Interstitial ordering on the simple cubic lattice, with a hard core, V₂, V₃, V₄ and V₅

The infinite simple cubic lattice consists of the integer points (x, y, z), with metric R² = x² + y² + z². Each site has an occupation n = 0 or 1, and H = Σ V nᵢnⱼ, counting each pair once, with couplings labelled by symmetry class. No two particles may form a pair of class 1. The particles model guest atoms in the tetrahedral holes of an fcc metal, ignoring any lower symmetry of the host.

class | R² | example | pairs per site
1 | 1 | (0,0,0) to (1,0,0) | 3
2 | 2 | (0,0,0) to (1,1,0) | 6
3 | 3 | (0,0,0) to (1,1,1) | 4
4 | 4 | (0,0,0) to (2,0,0) | 3
5 | 5 | (0,0,0) to (2,1,0) | 12

Bound the least energy per site E₀ at each filling θ from 0 to close packing, for (V₂, V₃, V₄, V₅) = (6, −3, 4, −1), (3, −2, 2, −1), (6, −2, 3, 3) and (4, 4, 3, 2).

With spatial averages θ = ⟨n⟩ and P = ⟨nᵢnⱼ⟩, the energy per site is E = 6V₂P₂ + 4V₃P₃ + 3V₄P₄ + 12V₅P₅. An inequality that holds in every state of a small cluster can be averaged over all the cluster's symmetry images. That makes it a linear constraint on these moments in any configuration, periodic or not. Below, a, b, c, … are the values on a cluster's sites, in order, and brackets give the classes of their pairs. Coexisting domains of two structures attain the chord between their points (θ, E). Kanamori's method proves a chord to be E₀ by writing E minus the chord as a sum of nonnegative terms.

For (6, −3, 4, −1), E = 36P₂ − 12P₃ + 12P₄ − 12P₅. A search of periodic cells suggests these structures, with moments (θ, P₂, P₃, P₄, P₅):
I: the empty lattice; (0, 0, 0, 0, 0); E = 0
II: particles only where 3x + y + 2z ≡ 0 mod 7 (7-site cell); (1/7, 0, 1/28, 0, 1/28); E = −6/7
III: particles only at (0,0,0), with periods (1,1,1), (1,−1,1), (−1,1,1) (4-site cell); (1/4, 0, 1/4, 1/4, 0); E = 0
IV: particles only where x + y − z ≡ 0 mod 3 (3-site cell); (1/3, 1/6, 1/12, 0, 1/6); E = 3
V: particles only where x + y + z ≡ 0 mod 2 (2-site cell); (1/2, 1/2, 0, 1/2, 0); E = 24

On the 10-site cluster a (0,0,−1), b (1,0,−1), c (0,−1,0), d (1,−1,0), e (−1,0,0), f (0,0,0), g (0,1,0), k (1,1,0), l (0,0,1), m (1,0,1), add these lines, whose means follow the arrows:
  b + d + k + m → 4θ
  ac + ae + ag + bd + bk + ce + cl + dm + eg + el + gl + km − (bf + df + fk + fm) → 8P₂
  −(ad + ak + bc + bg + cm + dl + gm + kl) → −8P₃
  al + bm + cg + dk → 4P₄
  −(am + be + bl + ck + de + dg + ek + em) → −8P₅
Over 178 allowed states the least sum is 0, so L₁ = θ + 2P₂ − 2P₃ + P₄ − 2P₅ ≥ 0.
Chord I–II is exact, as E + 6θ = 6L₁ + 24P₂ + 6P₄ ≥ 0.
On the centred octahedron a (0,0,−1), b (0,−1,0), c (−1,0,0), d (0,0,0), e (1,0,0), f (0,1,0), g (0,0,1), add:
  −(a + b + c + d + e + f + g) → −7θ
  ab + ac + ae + af + bc + be + bg + cf + cg + ef + eg + fg → 12P₂
  ag + bf + ce → 3P₄
Over 65 allowed states the least sum is −1, so L₂ = 1 − 7θ + 12P₂ + 3P₄ ≥ 0.
Chord II–III is exact, as E − (8θ − 2) = 6L₁ + 2L₂ ≥ 0.
On a (1,0,−1), b (0,−1,0), c (−1,0,0), d (0,0,0), e (0,1,0), f (1,0,1) [bd, cd, de excluded; ad, bc, ce, df in class 2; ab, ae, bf, ef in 3; af, be in 4; ac, cf in 5], the integer N = b+c+d+e−a−f has ⟨N⟩ = 2θ and ⟨N²⟩ = 6θ − 8P₃ + 4P₄ − 4P₅, so N(N−1) ≥ 0 gives L₃ = θ − 2P₃ + P₄ − P₅ ≥ 0.
On the cube a (0,0,0), b (1,0,0), c (0,1,0), d (1,1,0), e (0,0,1), f (1,0,1), g (0,1,1), k (1,1,1), add:
  −2(a + b + c + d + e + f + g + k) → −16θ
  ad + af + ag + bc + be + bk + ce + ck + df + dg + ek + fg → 12P₂
  ak + bg + cf + de → 4P₃
Over 35 allowed states the least sum is −3, so L₄ = 3 − 16θ + 12P₂ + 4P₃ ≥ 0.
Chord III–IV is exact, as E − (36θ − 9) = 12L₃ + 3L₄ ≥ 0.
On (0,0,0), (2,0,0), (1,1,0) [ac, bc in 2; ab in 4], (a+b−c)(a+b−c−1) ≥ 0 gives L₅ = θ − 2P₂ + P₄ ≥ 0.
On (0,0,0), (1,0,0), (2,1,0) [ab excluded; bc in 2; ac in 5], (a+b−c)(a+b−c−1) ≥ 0 gives L₆ = θ − P₂ − P₅ ≥ 0.
On the square a (0,0,0), b (1,0,0), c (0,1,0), d (1,1,0) [ab, ac, bd, cd excluded; ad, bc in 2], N = a+b+c+d has ⟨N⟩ = 4θ and ⟨N²⟩ = 4θ + 4P₂, so (N−1)(N−2) ≥ 0 gives L₇ = 1 − 4θ + 2P₂ ≥ 0.
On a (−1,0,0), b (0,0,0), c (1,0,0), d (0,1,0), e (0,1,1) [ab, bc, bd, de excluded; ad, be, cd in 2; ae, ce in 3; ac in 4], N = a+b+c−d−e has ⟨N⟩ = θ and ⟨N²⟩ = 5θ − 6P₂ − 4P₃ + 2P₄, so N(N−1) ≥ 0 gives L₈ = 2θ − 3P₂ − 2P₃ + P₄ ≥ 0.
Chord IV–V is exact, as E − (126θ − 39) = 6L₅ + 12L₆ + 39L₇ + 6L₈ ≥ 0.
Also 1/2 − θ = L₆ + (1/2)L₇ + P₅, so V is close-packed.

So at chemical potential μ the ground state has θ = 1/7 for −6 < μ < 8, θ = 1/4 for 8 < μ < 36 and θ = 1/3 for 36 < μ < 126. A linear program at fixed θ also bounds E₀, starting from the range that the one-site moment leaves each term alone (Fréchet's inequalities). The table gives its bound at the θ of II, III, IV and V as larger clusters are admitted, and the worst gap there, relative to |E| = 24 of V.

θ | 1/7 | 1/4 | 1/3 | 1/2 | gap
each term alone (Fréchet) | −24/7 | −6 | −8 | −12 | 150%
plus L on ≤ 3 sites | −24/7 | −6 | −8 | −12 | 150%
plus L on ≤ 4 sites | −24/7 | −6 | 0 | 18 | 25%
plus L on ≤ 5 sites | −24/7 | −6 | 3 | 24 | 25%
plus L on ≤ 6 sites | −12/7 | −3 | 3 | 24 | 13%
plus L on ≤ 7 sites | −12/7 | −3/2 | 3 | 24 | 6.3%
plus L on ≤ 8 sites | −12/7 | 0 | 3 | 24 | 3.6%
plus L on ≤ 10 sites | −6/7 | 0 | 3 | 24 | 0

For (3, −2, 2, −1), E = 18P₂ − 8P₃ + 6P₄ − 12P₅. The candidates are:
I: θ = 0, E = 0
II: θ = 1/7, E = −5/7
VI: particles only at (0,0,0), (2,1,0), (1,2,0), (1,0,1), (3,1,1), (0,2,1), (1,1,2), (0,1,3), with periods (2,2,2), (2,−2,2), (−2,2,2) (32-site cell); (1/4, 1/16, 1/16, 0, 1/8); E = −7/8
IV: θ = 1/3, E = 1/3
V: θ = 1/2, E = 12

On a (0,−1,0), b (−1,0,0), c (1,0,0), d (0,1,0), e (0,0,2) [ab, ac, bd, cd in 2; ad, bc in 4; ae, be, ce, de in 5], N = a+b+c+d−e has ⟨N⟩ = 3θ and ⟨N²⟩ = 5θ + 8P₂ + 4P₄ − 8P₅, so N(N−1) ≥ 0 gives L₉ = θ + 4P₂ + 2P₄ − 4P₅ ≥ 0.
Chord I–II is exact, as E + 5θ = 4L₁ + L₉ + 6P₂ ≥ 0.
On the sites of L₄, add:
  −(a + b + c + d + e + f + g + k) → −8θ
  ad + af + ag + bc + be + bk + ce + ck + df + dg + ek + fg → 12P₂
  ak + bg + cf + de → 4P₃
Over 35 allowed states the least sum is −1, so L₁₀ = 1 − 8θ + 12P₂ + 4P₃ ≥ 0.
Chord II–VI is exact, as E − (−(3/2)θ − 1/2) = 5L₁ + (1/2)L₉ + (1/2)L₁₀ ≥ 0.
On a (0,−1,0), b (−1,0,0), c (0,0,0), d (1,0,0), e (0,1,0), f (0,0,2) [ac, bc, cd, ce excluded; ab, ad, be, de in 2; ae, bd, cf in 4; af, bf, df, ef in 5], N = a+b+2c+d+e−f has ⟨N⟩ = 5θ and ⟨N²⟩ = 9θ + 8P₂ − 8P₅, so (N−1)(N−2) ≥ 0 gives L₁₁ = 1 − 3θ + 4P₂ − 4P₅ ≥ 0.
Chord VI–IV is exact, as E − ((29/2)θ − 9/2) = 6L₃ + L₄ + (3/2)L₁₁ ≥ 0.
Chord IV–V is exact, as E − (70θ − 23) = 2L₅ + 12L₆ + 23L₇ + 4L₈ ≥ 0.
So θ = 1/7 for −5 < μ < −3/2, θ = 1/4 for −3/2 < μ < 29/2 and θ = 1/3 for 29/2 < μ < 70. At θ = 1/2 the linear program's bound, with Fréchet's inequalities always kept, drops from 12 to 15/2 without L₆, 5 without L₇ and 8 without L₈. No other single L matters there.

For (6, −2, 3, 3), E = 36P₂ − 8P₃ + 9P₄ + 36P₅. The candidates are:
I: θ = 0, E = 0
VII: particles only at (0,0,0), (1,1,3), with periods (2,2,0), (2,0,2), (0,2,2) (16-site cell); (1/8, 0, 1/16, 0, 0); E = −1/2
III: θ = 1/4, E = 1/4
VIII: particles only where 3x + 5y − z ≡ 0, 2, 4, 6, 8 mod 12 (12-site cell); (5/12, 1/3, 0, 1/3, 0); E = 15
V: θ = 1/2, E = 45/2

Chord I–VII is exact, as E + 4θ = 4L₃ + 36P₂ + 5P₄ + 40P₅ ≥ 0.
On a (0,0,−1), b (1,0,−1), c (0,−1,0), d (1,−1,0), e (−1,0,0), f (0,0,0), g (1,0,0), k (2,0,0), l (0,1,0), m (1,1,0), o (0,−1,1), p (0,0,1), r (0,1,1), add:
  −(g + o + r) − 2(a + c + f + k + l + p) → −15θ
  2(ac + al + cp + fo + fr + lp) + ag + bd + bm + cg + gl + gp → 18P₂
  −(eo + er) → −2P₃
  2(ap + cl + fk + or) + eg → 9P₄
  2(ak + ao + ar + be + ck + cr + kl + kp + lo) + de + em → 20P₅
  2(ko + kr) − (bo + br + dr + mo) → 0, in a further class 6, with R² = 6
Over 524 allowed states the least sum is −2, so L₁₂ = 2 − 15θ + 18P₂ − 2P₃ + 9P₄ + 20P₅ ≥ 0.
Chord VII–III is exact, as E − (6θ − 5/4) = (27/8)L₃ + (5/8)L₁₂ + (99/4)P₂ + (215/8)P₅ ≥ 0.
On a (0,0,0), b (1,0,0), c (2,0,0), d (0,1,0), e (1,1,0), f (0,0,1), g (1,0,1), add:
  −(d + f) − 2(a + b + c) → −8θ
  bd + bf → 2P₂
  −(dg + ef) → −2P₃
  2ac → 2P₄
  2(cd + cf) → 4P₅
Over 30 allowed states the least sum is −2, so L₁₃ = 1 − 4θ + P₂ − P₃ + P₄ + 2P₅ ≥ 0.
On a (0,0,−1), b (0,−1,0), c (−1,0,0), d (0,0,0), e (1,0,0), f (−1,1,0), g (0,1,0), k (1,1,0), l (0,0,1), m (1,0,1), o (0,1,1), add:
  −f − 3(k + m + o) − 4(a + b + c + e + g + l) − 10d → −44θ
  3(dk + dm + do) + ab + ac + ae + ag + bc + be + bl + cg + cl + df + eg + el + gl → 22P₂
  kl → P₃
  al + bg + ce → 3P₄
  2(am + ao + bo + cm) + bf + bk + ck → 11P₅
Over 212 allowed states the least sum is −10, so L₁₄ = 10 − 44θ + 22P₂ + P₃ + 3P₄ + 11P₅ ≥ 0.
Chord III–VIII is exact, as E − ((177/2)θ − 175/8) = (89/8)L₇ + (33/4)L₁₃ + (1/4)L₁₄ + (67/4)P₅ ≥ 0.
Chord VIII–V is exact, as E − (90θ − 45/2) = (27/2)L₇ + 9L₁₃ + P₃ + 18P₅ ≥ 0.
So θ = 1/8 for −4 < μ < 6, θ = 1/4 for 6 < μ < 177/2 and θ = 5/12 for 177/2 < μ < 90. At θ = 1/2 the linear program's bound drops from 45/2 to 483/22 without L₇. No other single L matters there.

For (4, 4, 3, 2), E = 24P₂ + 16P₃ + 9P₄ + 24P₅. The candidates are:
I: θ = 0, E = 0
IX: particles only where 3x + 5y − z ≡ 0 mod 12 (12-site cell); (1/12, 0, 0, 0, 0); E = 0
X: particles only where 3x + 5y − z ≡ 0, 4 mod 12 (12-site cell); (1/6, 1/24, 0, 0, 0); E = 1
XI: particles only where x + y − z ≡ 0 mod 4 (4-site cell); (1/4, 1/8, 0, 0, 0); E = 3
XII: particles only where 3x + 5y − z ≡ 0, 2, 4, 8 mod 12 (12-site cell); (1/3, 5/24, 0, 1/6, 0); E = 13/2
VIII: θ = 5/12, E = 11
V: θ = 1/2, E = 33/2

Chord I–IX is exact, as E = 24P₂ + 16P₃ + 9P₄ + 24P₅ ≥ 0.
On a cluster of 20 sites, optimized weights (not listed), checked on all 8,081 allowed states, give L₁₅ = 1 − 12θ + 24P₂ + 12P₃ + 6P₄ + 14P₅ ≥ 0.
Chord IX–X is exact, as E − (12θ − 1) = L₁₅ + 4P₃ + 3P₄ + 10P₅ ≥ 0.
On a (0,0,−1), b (1,0,−1), c (0,−1,0), d (1,−1,0), e (0,0,0), f (2,0,0), g (0,1,0), k (1,1,0), l (0,0,1), m (1,0,1), add:
  −2(b + d + e + f + k + m) − 3(a + c + g + l) → −24θ
  3(ac + ag + cl + gl) + bd + be + bf + bk + de + df + dm + ek + em + fk + fm + km → 24P₂
  2(ad + ak + bc + bg + cm + dl + gm + kl) → 16P₃
  3(al + cg) + bm + dk + ef → 9P₄
  2(af + am + bl + cf + ck + dg + fg + fl) → 16P₅
Over 194 allowed states the least sum is −3, so L₁₆ = 3 − 24θ + 24P₂ + 16P₃ + 9P₄ + 16P₅ ≥ 0.
Chord X–XI is exact, as E − (24θ − 3) = L₁₆ + 8P₅ ≥ 0.
On a (−1,0,0), b (0,0,0), c (1,0,0), d (0,2,0) [ab, bc excluded; ac, bd in 4; ad, cd in 5], N = a+b+c+d has ⟨N⟩ = 4θ and ⟨N²⟩ = 4θ + 4P₄ + 4P₅, so (N−1)(N−2) ≥ 0 gives L₁₇ = 1 − 4θ + 2P₄ + 2P₅ ≥ 0.
On the sites of L₁₆, add:
  −6(b + d + e + f + k + m) − 8(a + c + g + l) → −68θ
  4(ac + ag + cl + gl) + 2(bd + be + bf + bk + de + df + dm + ek + em + fk + fm + km) → 40P₂
  3(ad + ak + bc + bg + cm + dl + gm + kl) → 24P₃
  4(al + cg) + 2(bm + dk + ef) → 14P₄
  3(af + am + bl + cf + ck + dg + fg + fl) → 24P₅
Over 194 allowed states the least sum is −12, so L₁₈ = 6 − 34θ + 20P₂ + 12P₃ + 7P₄ + 12P₅ ≥ 0.
Chord XI–XII is exact, as E − (42θ − 15/2) = (3/10)L₁₇ + (6/5)L₁₈ + (8/5)P₃ + 9P₅ ≥ 0.
On a (0,0,−1), b (1,0,−1), c (0,−1,0), d (1,−1,0), e (−1,0,0), f (0,0,0), g (1,0,0), k (2,0,0), l (0,1,0), m (1,1,0), o (0,0,1), p (1,0,1), add:
  −8(a + b + c + d + e + f + g + k + l + m + o + p) → −96θ
  2(ac + ae + ag + al + bd + bf + bk + bm + ce + cg + co + df + dk + dp + el + eo + fm + fp + gl + go + km + kp + lo + mp) → 48P₂
  2(ad + am + bc + bl + cp + do + lp + mo) → 16P₃
  2(ao + bp + cl + dm + eg + fk) → 12P₄
  3(ak + be + ck + de + em + ep + kl + ko) + 2(ap + bo + cm + dl) → 32P₅
Over 388 allowed states the least sum is −20, so L₁₉ = 5 − 24θ + 12P₂ + 4P₃ + 3P₄ + 8P₅ ≥ 0.
Chord XII–VIII is exact, as E − (54θ − 23/2) = (3/2)L₁₇ + 2L₁₉ + 8P₃ + 5P₅ ≥ 0.
Chord VIII–V is exact, as E − (66θ − 33/2) = 12L₇ + (9/2)L₁₇ + 16P₃ + 15P₅ ≥ 0.
So θ = 1/12 for 0 < μ < 12, θ = 1/6 for 12 < μ < 24, θ = 1/4 for 24 < μ < 42, θ = 1/3 for 42 < μ < 54 and θ = 5/12 for 54 < μ < 66. At θ = 1/2 the linear program's bound drops from 33/2 to 355/22 without L₇. No other single L matters there.

The searches whose results were kept took 1 s, with candidate clusters and inequalities already listed.